Magnetization steps of spins 1/2 on a sawtooth ring of 8 triangles

All 16 sites have spin s = 1/2. H = Σ J Sᵢ·Sⱼ over 24 bonds:
J = 3 on 1–2, 1–16, 2–3, 3–4, 4–5, 5–6, 6–7, 7–8, 8–9, 9–10, 10–11, 11–12, 12–13, 13–14, 14–15, 15–16
J = 1 on 1–3, 1–15, 3–5, 5–7, 7–9, 9–11, 11–13, 13–15
Bound the lowest energy E(S) of each total spin. With M the total Sᶻ, which M are provably the ground state's in H − hM?

Bounds on E(S) are rounded outwards (lower ones down, upper ones up). Gaps, steps and percentages come from the printed numbers.

The polarized state has E(8) = 16×0.75 + 8×0.25 = 14. A magnon Σ uᵢS⁻ᵢ lowers this by ε if εuᵢ = Σⱼ J sⱼ(uᵢ − uⱼ). Here Σⱼ J sⱼ is 4 on {1,3,5,7,9,11,13,15} and 3 on {2,4,6,8,10,12,14,16}, which leads to ε(ε − 3)(ε − 5)(ε − 6)(ε² − 7ε + 15/2)²(ε⁴ − 14ε³ + (127/2)ε² − (195/2)ε + 225/8)² = 0. The largest ε is 6. Magnons are bosons whose hard cores and SᶻSᶻ repulsion (J > 0) only raise the energy, so E(8 − k) ≥ 14 − 6k, and ε is the saturation field. A mode with this ε has u = 1 on {1,3,5,7,9,11,13,15} and −1 on {2,4,6,8,10,12,14,16}.

For S = 3, split H − 4M into solvable pieces and their symmetry images, whose minima add up to a lower bound. S(A) sums the spins on the sites A, and a ⊗ b → c gives the sizes of two spins and of their sum. M′ is a piece's own M:
  2 S₁·S₂ − 2M′ is least at 1/2 ⊗ 1/2 → 0: 2×(−0.75) − 2×0 = −1.5 [16 images]
  0.5 S(1,2,3)² is least at spin 1/2: 0.5×0.75 = 0.375 [8 images]
Bonds in several pieces get their full J: 2 + 1 = 3 on 1–2 (and bonds equivalent by symmetry). The pieces' fields total 2×2 = 4 on every site. Subtract the squares' s(s+1) terms, 9. The sum is −16×1.5 + 8×0.375 − 9 = −30, so at M = S, E(S) ≥ −30 + 4S.

A moment bound minimizes ⟨H⟩ requiring only ⟨O†O⟩ ≥ 0 for spin polynomials O of a given degree (at degree 3, scalars and vectors on connected sites), and that S² acts as S(S+1) in the moments used. From degree 2 it also uses two facts about a sector's lowest state: ⟨[H, Sᵢ·Sⱼ×Sₖ]⟩ = 0, and ⟨[O, [H, O]]⟩ ≥ 0 for O = Σ c Sᵢ·Sⱼ. At S = 3 the sizes are 12 (<0.1 s), 394 (1 s) and 882 (2 s) moments. Certified bounds on E(S), with the pieces retuned for each S:
S | multiplets | magnons ≥ | pieces ≥ | degree 1 ≥ | degree 2 ≥ | degree 3 ≥ | trial ≤
7 | 15 | 8.000 | 7.500 | −9.001 | 7.664 | 7.982 | 8.000
6 | 104 | 2.000 | 1.000 | −14.251 | 1.318 | 1.932 | 2.055
5 | 440 | −4.000 | −5.500 | −18.751 | −4.519 | −3.882 | −3.731
4 | 1260 | −10.000 | −12.000 | −22.501 | −9.872 | −9.340 | −9.138
3 | 2548 | −16.000 | −18.000 | −25.501 | −14.444 | −13.900 | −13.678
2 | 3640 | −22.000 | −22.000 | −27.751 | −17.634 | −17.293 | −17.125
1 | 3432 | −28.000 | −22.000 | −29.251 | −19.446 | −19.338 | −19.271
0 | 1430 | −34.000 | −22.000 | −30.001 | −20.004 | −20.001 | −20.000

Relative to the spectrum's width, about 14 + 20 = 34, the worst gaps to the trial energies are 41% for magnons (at S = 0), 14% for pieces (at S = 2), 50% for degree 1 (at S = 7), 2.3% for degree 2 (at S = 5) and 0.65% for degree 3 (at S = 3).

M = S is lowest wherever its trial energy − hS is below the lower bound − hS′ of every other spin S′. That proves these steps below saturation:
  M = 0 between h = 0 and −19.338 + 20 = 0.662
  M = 1 between h = −19.271 + 20.001 = 0.73 and −17.293 + 19.271 = 1.978
  M = 2 between h = −17.125 + 19.338 = 2.213 and −13.9 + 17.125 = 3.225
  M = 3 between h = −13.678 + 17.293 = 3.615 and −9.34 + 13.678 = 4.338
  M = 4 between h = −9.138 + 13.9 = 4.762 and −3.882 + 9.138 = 5.256
  M = 5 between h = −3.731 + 9.34 = 5.609 and 2 + 3.731 = 5.731
  M = 6 between h = 2.055 + 3.882 = 5.937 and 8 − 2.055 = 5.945
The widest of these, at 1/8 of the full M, spans 21% of the saturation field. The table leaves M = 7 undecided.